Weighted clusters for the SU(3) Heisenberg model on the ruby lattice with the short diagonals of its hexagons, J = (1, 1, 1)

SU(3) spins, each with three colours, sit on the infinite ruby lattice with the short diagonals of its hexagons. Its 2D cell has six sites (A1 to A6), and A2(1,0) is A2 shifted by (1,0) cells. Each cell's 18 bonds form three symmetry classes:
class 1, J₁ = 1: A1–A2(1,0), A1–A4(1,−1), A2–A4(0,−1), A3–A5(0,−1), A3–A6(1,−1), A5–A6(1,0) (making triangles)
class 2, J₂ = 1: A1–A3, A1–A5, A2–A3, A2–A6, A4–A5, A4–A6 (making hexagons)
class 3, J₃ = 1: A1–A2, A1–A4, A2–A4, A3–A5, A3–A6, A5–A6 (short diagonals, making triangles)
H = Σ J Pᵢⱼ counts each bond once. Pᵢⱼ swaps two sites' colours. Bound the ground-state energy per site, e.

Bounds are rounded outwards (lower ones down, upper ones up), and a tiny safety margin can shift even round values. Gaps and percentages come from the printed numbers.

Let p₁, p₂, p₃ be the means of ⟨P⟩ over each class. Then e = p₁ + p₂ + p₃. The contents of Young diagrams with at most three rows show 2p₁ + 2p₂ + 2p₃ ≥ −2 on a six-arm star (A1, A2, A3, A4, A5, A2(1,0), A4(1,−1)). Multiplying by 0.5 gives e ≥ −1.0000.

Any state bounds e from above. These repeat a unit along the given cell vectors, perhaps with commuting or disjoint gates on top, so that interval arithmetic can evaluate them on the infinite lattice.
optimized unit | repeated by | e ≤
six unentangled spins | (1,0) (0,1) | 10⁻⁶
one 6-site cluster | (1,0) (0,1) | −0.6666
two 6-site clusters joined by four 3-site gates | (1,0) (1,−2) | −0.6666

For Anderson's cluster bound, spread one cell's total couplings, 6 for p₁, 6 for p₂ and 6 for p₃, over the matching terms in a cluster, to make an operator W. Averaged over its symmetry copies, ⟨W⟩ = 6e in the ground state, so e ≥ λ/6 for its lowest eigenvalue λ. The weights can be tuned, and other terms added with weights that cancel over equivalent places, since neither changes that average. These are four of 28 clusters tried with tuned weights, each the best trade-off of bound and simplicity in its size range, except III, picked as a weaker contrast:
I, A1 with its six neighbours: A1, A2(1,0), A4(1,−1), A3, A5, A2, A4
II, A1 with its six neighbours and two further sites: A1, A2(1,0), A4(1,−1), A3, A5, A2, A4, A2(0,1), A4(0,−1)
III, a class-1 triangle with six of its twelve neighbours: A1, A2(1,0), A4(1,−1), A3, A5, A3(1,0), A6(1,0), A5(1,−1), A6(1,−1)
IV, a class-1 bond with its nine neighbours: A1, A2(1,0), A4(1,−1), A5, A6(1,0), A3, A3(1,0), A4, A4(1,0), A2, A1(1,0)

The table has certified lower bounds on e, with the number of free weights in brackets. The gap is from a row's best bound to the best trial state's energy, relative to 1.6666, that state's depth below the infinite-temperature energy 1.
cluster | sites | bonds by class | equal weights | tuned weights | added pair terms | added three-site terms | gap | seconds
I | 7 | 3+4+4 | −1.4083 | −1.0001 (4) | none free | −1.0001 (7) | 20% | 0.4
II | 9 | 5+4+4 | −1.3998 | −1.0001 (5) | −1.0001 (8) | −1.0001 (18) | 20% | 2
III | 9 | 6+6+3 | −1.8562 | −1.8507 (1) | none free | −1.8468 (2) | 71% | 0.5
IV | 11 | 4+8+8 | −1.2310 | −0.9979 (8) | −0.9811 (16) | not run | 19% | 16
On IV, tuned weights close 41% of the gap from −1.2310 and added pair terms 3.0%. The 7 sites of I beat the 9 of III by 0.8467.

Number the sites of I from 1 to 7. Each row's terms share its weight evenly.
for | terms | equal weight | mean in a ground state of that W | tuned weight
p₁ | 1–2, 1–3 | 4 | −0.556 | 6
p₁ | 2–3 | 2 | −1.000 | 0
p₂ | 1–4, 1–5 | 3 | −0.204 | 6
p₂ | 4–6, 5–7 | 3 | −0.500 | 0
p₃ | 1–6, 1–7 | 3 | −0.204 | 6
p₃ | 4–5 | 1.5 | −0.500 | 0
p₃ | 6–7 | 1.5 | −0.500 | 0
Equal weights let p₁ be −1.000 on 2–3 but −0.556 on the equivalent 1–2. Tuning gives these two terms the weights 0 and 3.0, and both means become −0.302 in a mixture of the tuned W's lowest states. For the Young diagrams [3,3,1], [4,2,1], [5,1,1], [3,2,2], [6,1], W's lowest levels are −6.0000, −6.0000, −6.0000, −3.0000, −3.0000, and no other sector goes below the least of them. With these rounded weights, interval Cholesky factorization proves W ≥ −6.0001, so e ≥ −1.0001.

The best lower bound is the table's entry for IV with added pair terms, whose certificate isn't printed. So −0.9811 ≤ e ≤ −0.6666, which is 0.6666 to 0.9811 below the unentangled state's 0.
uncertified mean | optimum of cluster IV | best trial state | difference × coefficient in e
p₁ | −0.2800 | 0.3333 | 0.6133
p₂ | −0.3446 | −0.5000 | −0.1554
p₃ | −0.3565 | −0.5000 | −0.1435
The last column adds up to 0.3144, which differs from cluster IV's gap of 0.3145 owing to rounding.

Retuning cluster I, without added terms, at other values of J₃ gives these bounds, beside its uncertified means:
J₃ | e ≥ | p₁ | p₂ | p₃
0.25 | −0.9397 | −0.58 | −0.39 | 0.15
0.5 | −0.9215 | −0.51 | −0.41 | −0.005
0.75 | −0.9415 | −0.41 | −0.42 | −0.15
1.25 | −1.1122 | −0.22 | −0.25 | −0.52
1.5 | −1.2569 | −0.14 | −0.16 | −0.64
2 | −1.6230 | −0.01 | 0.003 | −0.81
Used as a trial state at another J₃, the original ground state has energy e + (p₃)(J₃ − 1), which can't be below that row's bound. Since e ≤ −0.6666, J₃ = 2 gives p₃ ≥ (−1.6230 + 0.6666)/1 ≥ −0.957 and J₃ = 0.25 gives p₃ ≤ (−0.9397 + 0.6666)/(−0.75) ≤ 0.365.